Gap at charge neutrality of a Dirac cone in a square superlattice with plane group p4mm

In the infinite plane, H = σ·p + U + mσz with p = −i∇ and

U = 0
m = 0.3 + 0.2 C₁ + 0.2 C₂
C₁ = cos x + cos y
C₂ = cos x cos y

The coordinates are the phases of the reciprocal basis vectors b₁ and b₂, the second anticlockwise of the first, and energies are in units of ħ|b₁| times the cone's velocity. Reciprocal vectors G = (h, j) have integer entries, and |G|² = h² + j². Number the bands in order as …, −1, 1, …, continuing from the bare cones. Bound Δ = min E₁(k) − max E₋₁(k).

Bounds, including those on ‖W‖ and |k| below, are rounded outwards (lower ones down, upper ones up). Percentages and bounds on Δ come from the printed numbers.

Subdivision and term-by-term estimates bound the two entries of W = U + mσz: 0.09 ≤ 0.3 + 0.2 C₁ + 0.2 C₂ ≤ 0.9 and −0.9 ≤ −0.3 − 0.2 C₁ − 0.2 C₂ ≤ −0.09. So ‖W‖ ≤ 0.9.

H has no lowest level, so a truncated matrix A gives no bound by itself. In the window |E| < 0.78, and for |k| ≤ 0.708, an omitted wave keeps a margin d = |G| − 0.708 − 0.9 − 0.78. If every d is positive, the omitted block of H − E has an inverse between ±1/d, even while W is being switched on. So by the Schur complement, with N states kept, bands −1 and 1 lie between levels N/2 and N/2 + 1 of A − R and the same levels of A + R, where R = Σ W|p⟩⟨p|W/d over the omitted states. A bound counts only if it falls inside the window. Where a coarse search puts the edges:

states | least d | E₋₁ at Γ, in A | certified | E₁ at Γ, in A | certified
18 | (√4 − 0.708) − 1.68 ≈ −0.39 | −0.2740 | no bound | 0.2740 | no bound
42 | (√8 − 0.708) − 1.68 ≈ 0.44 | −0.27449 | [−0.27452, −0.27445] | 0.27449 | [0.27445, 0.27452]

In A, E₋₁ is too high with 18 states, and E₁ is too low with 18 states. The lattice's symmetries, with the spin turned to match and time reversed for each reflection, leave 1/8 of the zone, a triangle with corners Γ = (0, 0), X = (1/2, 0) and M = (1/2, 1/2).

k | bare cones | E₋₁ | E₁
Γ | 0, 0 | [−0.275, −0.274] | [0.274, 0.275]
X | −0.50, 0.50 | [−0.489, −0.488] | [0.488, 0.489]
M | −0.71, 0.71 | [−0.674, −0.671] | [0.671, 0.674]

A is affine in k. On a triangle, the top Ritz value of A + R in the centre's states up to band −1 is convex, and so greatest at a corner. Six triangles give E₋₁ ≤ −0.267:

corners | top Ritz value there
Γ, (1/8, 0), (1/16, 1/16) | −0.267, −0.292, −0.284
(1/16, 1/16), (1/8, 0), (1/8, 1/8) | −0.284, −0.292, −0.316
(1/8, 0), (1/4, 0), (1/8, 1/8) | −0.294, −0.352, −0.309
(1/8, 1/8), (1/4, 0), (1/4, 1/4) | −0.315, −0.339, −0.418
(1/4, 0), X, (1/4, 1/4) | −0.351, −0.472, −0.395
(1/4, 1/4), X, M | −0.419, −0.432, −0.640

For E₁, add to A − R a large multiple of the projector on the centre's states up to band −1. By its rank, the least eigenvalue is still at most the level that bounds E₁. That is concave, and so least at a corner. Six triangles give E₁ ≥ 0.267:

corners | least eigenvalue there
Γ, (1/8, 0), (1/16, 1/16) | 0.267, 0.292, 0.284
(1/16, 1/16), (1/8, 0), (1/8, 1/8) | 0.284, 0.292, 0.316
(1/8, 0), (1/4, 0), (1/8, 1/8) | 0.294, 0.352, 0.309
(1/8, 1/8), (1/4, 0), (1/4, 1/4) | 0.315, 0.339, 0.418
(1/4, 0), X, (1/4, 1/4) | 0.351, 0.472, 0.395
(1/4, 1/4), X, M | 0.419, 0.431, 0.639

Conversely, E₋₁ ≥ −0.27452 at Γ and E₁ ≤ 0.27452 there too, so Δ ≤ 0.54904. The slack is the distance to that, as a share of its size. Now bisect the worst cell repeatedly, each half keeping its parent's bound if that is better.

triangles | max E₋₁ ≤ | min E₁ ≥ | Δ ≥ | slack | time
6 + 6 | −0.267 | 0.267 | 0.534 | 2.7% | 54 ms
24 + 24 | −0.27445 | 0.27445 | 0.54890 | 0.025% | 0.3 s

So 0.54890 ≤ Δ ≤ 0.54904. Discarding the cells whose bounds rule them out puts the maximum within 0.012 of Γ and the minimum within 0.012 of Γ, up to symmetry.